Lower bounds from smaller clusters, for charges (−2, −1, +2, +2) of masses (10, 1.5, 1, 1)

Four point charges move in continuous three-dimensional space, with H = Σ pᵢ²/2mᵢ + Σᵢ<ⱼ qᵢqⱼ/rᵢⱼ and ħ = 1. Particles 1 to 4 have charges −2, −1, +2, +2 and masses 10, 1.5, 1, 1. E is the bottom of the spectrum, at zero total momentum, with identical particles symmetric in space. Labels such as 13 name groups of particles. Bound E by splitting H.

Bounds are rounded outwards (lower ones down, upper ones up). Gaps, and percentages of them, come from the printed numbers.

If H is split into pieces, E is at least the sum of their ground energies. An attraction −g/r with kinetic energy νk²/2, where the momentum k is conjugate to the separation, has the ground energy −g²/(2ν). An isolated pair has ν = 1/mᵢ + 1/mⱼ:
attracting pairs | g | ν | energy alone
13, 14 | 4 | 1.1 | −80/11
23, 24 | 2 | 5/3 | −1.2

Drop the repulsions (12, 34) and divide each particle's kinetic energy equally among its attractions. Rounded down, the pairs get ν₁₃ = ν₁₄ = 0.55; ν₂₃ = ν₂₄ = 5/6, so E ≥ −½[2 × 16/0.55 + 2 × 4/(5/6)] ≥ −33.891. Better, particle 1 gives 0.5 to 13 and 0.5 to 14; 2 gives 0.5 to 23 and 0.5 to 24; 3 gives 0.87 to 13 and 0.13 to 23; 4 gives 0.87 to 14 and 0.13 to 24. Then ν₁₃ = ν₁₄ = 0.92; ν₂₃ = ν₂₄ = 0.4633, and E ≥ −½[2 × 16/0.92 + 2 × 4/0.4633] ≥ −26.026.

At zero total momentum p₁ can be eliminated, and any combination Σcₙpₙ with cⱼ − cᵢ = 1 (and c₁ = 0) is conjugate to the separation of i and j. A semidefinite program picks
k₁₃ = 0.22p₂ + p₃ + 0.07p₄, ν₁₃ = 0.999
k₁₄ = 0.22p₂ + 0.07p₃ + p₄, ν₁₄ = 0.999
k₂₃ = −0.66p₂ + 0.34p₃ − 0.07p₄, ν₂₃ = 0.758
k₂₄ = −0.66p₂ − 0.07p₃ + 0.34p₄, ν₂₄ = 0.758
To three decimals, Σνk² is 0.757p₂² + 1.095p₃² + 1.095p₄² + 0.2p₂·p₃ + 0.2p₂·p₄ + 0.208p₃·p₄, and twice the kinetic energy is 0.767p₂² + 1.1p₃² + 1.1p₄² + 0.2p₂·p₃ + 0.2p₂·p₄ + 0.2p₃·p₄. Unrounded, the latter minus the former is positive semidefinite. So E ≥ −½[2 × 16/0.999 + 2 × 4/0.758] ≥ −21.294.

A triple can also keep part of a repulsion. Each takes a positive part of the kinetic form, which fixes its three ν (rounded here, with their shares of the isolated values; the rest of each is spent in triples that lack that pair). Its energy is at least inf (hφ)/φ for its Hamiltonian h and any φ > 0 (Barta). Here log φ is a polynomial of 255 terms in compactified distances, and Bernstein expansions verify the infimum. With optimized shares:
134: potential −3.28/r₁₃ − 3.28/r₁₄ + 3.56/r₃₄, with ν₁₃ = 0.8326 (76%), ν₁₄ = 0.8326 (76%), ν₃₄ = 1.3697 (68%). Its pair 13 alone would have −6.461, and the triple is above −6.5339.
234: potential −0.6/r₂₃ − 0.6/r₂₄ + 0.44/r₃₄, with ν₂₃ = 0.4062 (24%), ν₂₄ = 0.4062 (24%), ν₃₄ = 0.0113 (0.57%). Its pair 23 alone would have −0.4431, and the triple is above −0.6414.
123 (and likewise 124): potential −0.72/r₁₃ − 1.4/r₂₃ + 1/r₁₂, with ν₁₃ = 0.2584 (23%), ν₂₃ = 0.7080 (42%), ν₁₂ = 0.1445 (19%). Its pair 23 alone would have −1.384, and the triple is above −1.3934.
So E ≥ −6.5339 − 0.6414 − 2 × 1.3934 ≥ −9.963.

From above, 200 correlated Gaussians give E ≤ −9.069, in ball arithmetic. Relative to that energy:
pieces | E ≥ | gap | seconds
pairs, equal shares | −33.891 | 274% | –
pairs, tuned shares | −26.026 | 187% | –
pairs, mixed momenta | −21.294 | 135% | 0.02
triples | −9.963 | 9.9% | 45
Thus −9.963 ≤ E ≤ −9.069, from the row for triples. Triples close 93% of the gap that pairs leave.

The rest is uncertified. The triples' own trial energies add up to −9.869, so up to about 11% of their gap comes from bounding them, and the rest from the splitting. With the repulsions dropped, the best triples would give about −20.6. In the Gaussian state the repulsion is 2.22 (12) and 5.04 (34), or 59% of the pairs' gap of 12.225. Each triple's mean in that state exceeds its bound. The last column is the loss, relative to |E|, of the best splitting without that triple and its copies.
triple | mean | excess, over all copies | loss without it
134 | −6.2719 | 0.2620 | 59%
234 | −0.4415 | 0.1999 | 5.3%
123 (×2) | −1.1782 | 0.4304 | 32%

The relaxations' optimal ⟨1/r⟩, beside the Gaussian state's:
pairs | coupling | pairs' optimum | triples' optimum | Gaussians
12 | +2 | dropped | 0.99 | 1.11
13, 14 | −4 | 4.00 | 2.5 | 2.59
23, 24 | −2 | 2.64 | 1.4 | 1.17
34 | +4 | dropped | 0.93 | 1.26